Electrons at fillings 1/7, 2/7 and 1/2 of bilayer graphene's N = 2 Landau level, with Rytova–Keldysh screening

Spin-polarized electrons on the infinite plane are confined to bilayer graphene's N = 2 Landau level, with ν particles per flux quantum. Lengths are in magnetic lengths ℓ, and energies in e²/ℓ. The sheet is polarizable, with screening length 1. The pair potential is v(r) = ∫₀^∞ exp(−z) dz/√(r² + z²), with transform v̂(k) = 2π/(k(1 + k)). The level's form factor is F = 1 − (1/2)x + (1/16)x², with x = k². We bound ε, the least interaction energy per particle less the uniform mean field, in this projected model.

Bounds are rounded outwards: lower ones and their terms down, and upper ones (the trial states' energies) up. Gaps and percentages come from the printed numbers.

The guiding centres Rⱼ have a structure factor s = ⟨|Σⱼ exp(ik·Rⱼ)|²⟩/N ≥ 0, averaged over angles and without the mean density's peak. Write x = k² and [f] = ∫s f exp(−x/2) dx. A particle has on average aₘ = 2ν − 2(−1)ᵐ + [Lₘ] ≥ 0 partners of relative angular momentum m, with Laguerre's Lₘ(x). The statistics make aₘ = 0 for even m. With U = (1 − (1/2)x + (1/16)x²)² v̂/(4π), ε = ε₀ + [U]/2, where ε₀ = −½∫U exp(−x/2) dx = −0.25944, rounded down. Since s ≥ 0, any W ≤ U has [W] ≤ [U]. A certificate is a W whose moment the constraints bound from below. Interval arithmetic proves each inequality for all x > 0.

Those are the pair constraints. For three-fermion operators O, ⟨O†O + OO†⟩ ≥ 0 gives matrix conditions on the same unknowns. T2 is for a pair with odd m and a hole with angular momentum j about it, up to some m + j. Its diagonal is aₘ/4 + [ψ] ≥ 1, where ψ = 2(i!/(i + l)!) xˡ Lᵢ⁽ˡ⁾(x)² exp(−x/2), i = min(m, j) and l = |m − j|. T1 is for three particles, up to some total angular momentum, and starts with 3a₁ + a₃ ≥ 16 − 16/(3ν).

ν = 1/7.
W = 0.1463L₀ + 0.0935L₁ + 0.0587L₂ + 0.0312L₃ + 0.0199L₄ + 0.0095L₅ + 0.0038L₆ + 0.0013L₇ = 0.3642 − 0.4635x + 0.451x²/2 − 0.3273x³/6 + 0.1699x⁴/24 − 0.0596x⁵/120 + 0.0129x⁶/720 − 0.0013x⁷/5040 ≤ U

x | 0.5 | 1.1 | 2 | 4.2 | 7 | 9.8 | 15
U | 0.2428 | 0.0643 | 0.0092 | 5×10⁻⁷ | 0.0164 | 0.1709 | 1.515
W | 0.1824 | 0.0642 | 0.0013 | −0.0001 | 0.0036 | 0.1703 | 1.281

So [W] = 0.1864 − 0.7284ν + 0.0935a₁ + 0.0312a₃ + 0.0095a₅ + 0.0013a₇, and ε ≥ −0.25944 + 0.04117 = −0.21827.

ν = 2/7.
W = 0.0442L₀ + 0.0236L₁ + 0.0124L₂ + 0.0017L₃ + 0.0027L₄ + 0.0004L₅ = 0.085 − 0.0663x + 0.0377x²/2 − 0.0165x³/6 + 0.0047x⁴/24 − 0.0004x⁵/120 ≤ U

x | 0.5 | 1 | 2.2 | 4 | 7.8 | 10 | 15 | 20.1
U | 0.2428 | 0.0791 | 0.0056 | 0 | 0.0384 | 0.1923 | 1.515 | 5.338
W | 0.0562 | 0.0350 | 0.0055 | −0.0079 | 0.0383 | 0.1820 | 1.433 | 5.065

So [W] = 0.0672 − 0.17ν + 0.0236a₁ + 0.0017a₃ + 0.0004a₅, and ε ≥ −0.25944 + 0.00931 = −0.25013.

ν = 1/2. Use T2 for m = 1 and j = 4, with ψ = (1/12)x³(4 − x)² exp(−x/2). The optimum with pair constraints alone violates it, with a₁/4 + [ψ] = 0.527.
W = 0.0516L₀ + 0.033275L₁ + 0.0154L₂ + 0.0105L₃ + 0.0059L₄ − 0.0006L₆ + 0.0071ψ = 0.116075 − 0.115575x + 0.0733x²/2 − 0.0221x³/6 − 0.0031x⁴/24 + 0.0036x⁵/120 − 0.0006x⁶/720 + 0.0071ψ ≤ U

x | 0.5 | 1 | 2.4 | 5 | 7 | 10 | 18.9
U | 0.2428 | 0.0791 | 0.0032 | 0.0003 | 0.0164 | 0.1923 | 4.141
W | 0.0677 | 0.0366 | 0.0031 | 0.0001 | −0.0093 | −0.0395 | 4.110

So [W] = 0.004075 + 0.0071(a₁/4 + [ψ] − 1) + 0.0105(3a₁ + a₃ − 16/3), and ε ≥ −0.25944 + 0.00203 = −0.25741.

Upper bounds come from Hartree–Fock states. Uniform occupation gives νε₀, and each density wave adds its direct energy less its exchange. Each crystal starts as named and is iterated towards self-consistency, which changes its pattern where marked.

State | ν = 1/7 | ν = 2/7 | ν = 1/2
uniform occupation | −0.0370 | −0.0741 | −0.1297
stripes | −0.1754 (period 6.1) | −0.2080 (period 5) | −0.2280 (period 4.6)
triangular Wigner crystal | −0.2072 | −0.2290 | −0.2337
triangular crystal of 2-particle bubbles | −0.1410 | −0.2083 | −0.2329
triangular crystal of 3-particle bubbles | −0.2006 (relaxed to another pattern) | −0.1754 | −0.2273
triangular crystal of 4-particle bubbles | – | −0.1393 | −0.2181

Optimized lower bounds follow, first from the pair constraints up to a given m, and last with one group of them left out.

Constraints | ν = 1/7 | ν = 2/7 | ν = 1/2 | Time
s ≥ 0 alone | −0.2595 | −0.2595 | −0.2595 | –
m ≤ 1 | −0.2561 | −0.2588 | −0.2595 | 0.03 s
m ≤ 3 | −0.2380 | −0.2522 | −0.2595 | 0.07 s
m ≤ 5 | −0.2231 | −0.2500 | −0.2595 | 0.05 s
m ≤ 7 | −0.2181 | −0.2494 | −0.2591 | 0.06 s
m ≤ 11 | −0.2162 | −0.2492 | −0.2591 | 0.08 s
m ≤ 15 | −0.2162 | −0.2489 | −0.2590 | 0.1 s
m ≤ 19 | −0.2161 | −0.2489 | −0.2590 | 0.1 s
pairs and T1 to 15 | −0.2161 | −0.2489 | −0.2547 | 0.2 s
pairs and T2 to 4 | −0.2161 | −0.2489 | −0.2590 | 0.1 s
pairs and T2 to 10 | −0.2161 | −0.2472 | −0.2537 | 0.3 s
pairs and T1 to 15 and T2 to 16 | −0.2159 | −0.2446 | −0.2526 | 1.0 s
m ≤ 19 without the statistics' zeros | −0.2161 | −0.2496 | −0.2591 | –
m ≤ 19 without aₘ ≥ 0 | −0.2587 | −0.2589 | −0.2591 | –

With gaps relative to the best trial state's gain over uniform occupation:
At ν = 1/7, −0.2159 ≤ ε ≤ −0.2072 (5.1%); T1 and T2 close 2.2% of the gap that pairs leave.
At ν = 2/7, −0.2446 ≤ ε ≤ −0.2290 (10%); T1 and T2 close 22% of the gap that pairs leave.
At ν = 1/2, −0.2526 ≤ ε ≤ −0.2337 (18%); T1 and T2 close 25% of the gap that pairs leave.

The first amplitudes at the relaxations' optima are uncertified, and 0 means under 0.0005. They're left out for ν = 1/2.

m | 1 | 3 | 5 | 7
pseudopotential Vₘ | 0.377 | 0.273 | 0.220 | 0.186
ν = 1/7: aₘ with pair constraints | 0 | 0 | 0 | 0
with T1 and T2 | 0 | 0 | 0 | 0
in the best trial state | 0 | 0.01 | 0.10 | 0.39
ν = 2/7: aₘ with pair constraints | 0 | 0 | 2.73 | 3.58
with T1 and T2 | 0 | 0.81 | 1.83 | 0.75
in the best trial state | 0.13 | 0.90 | 1.81 | 1.74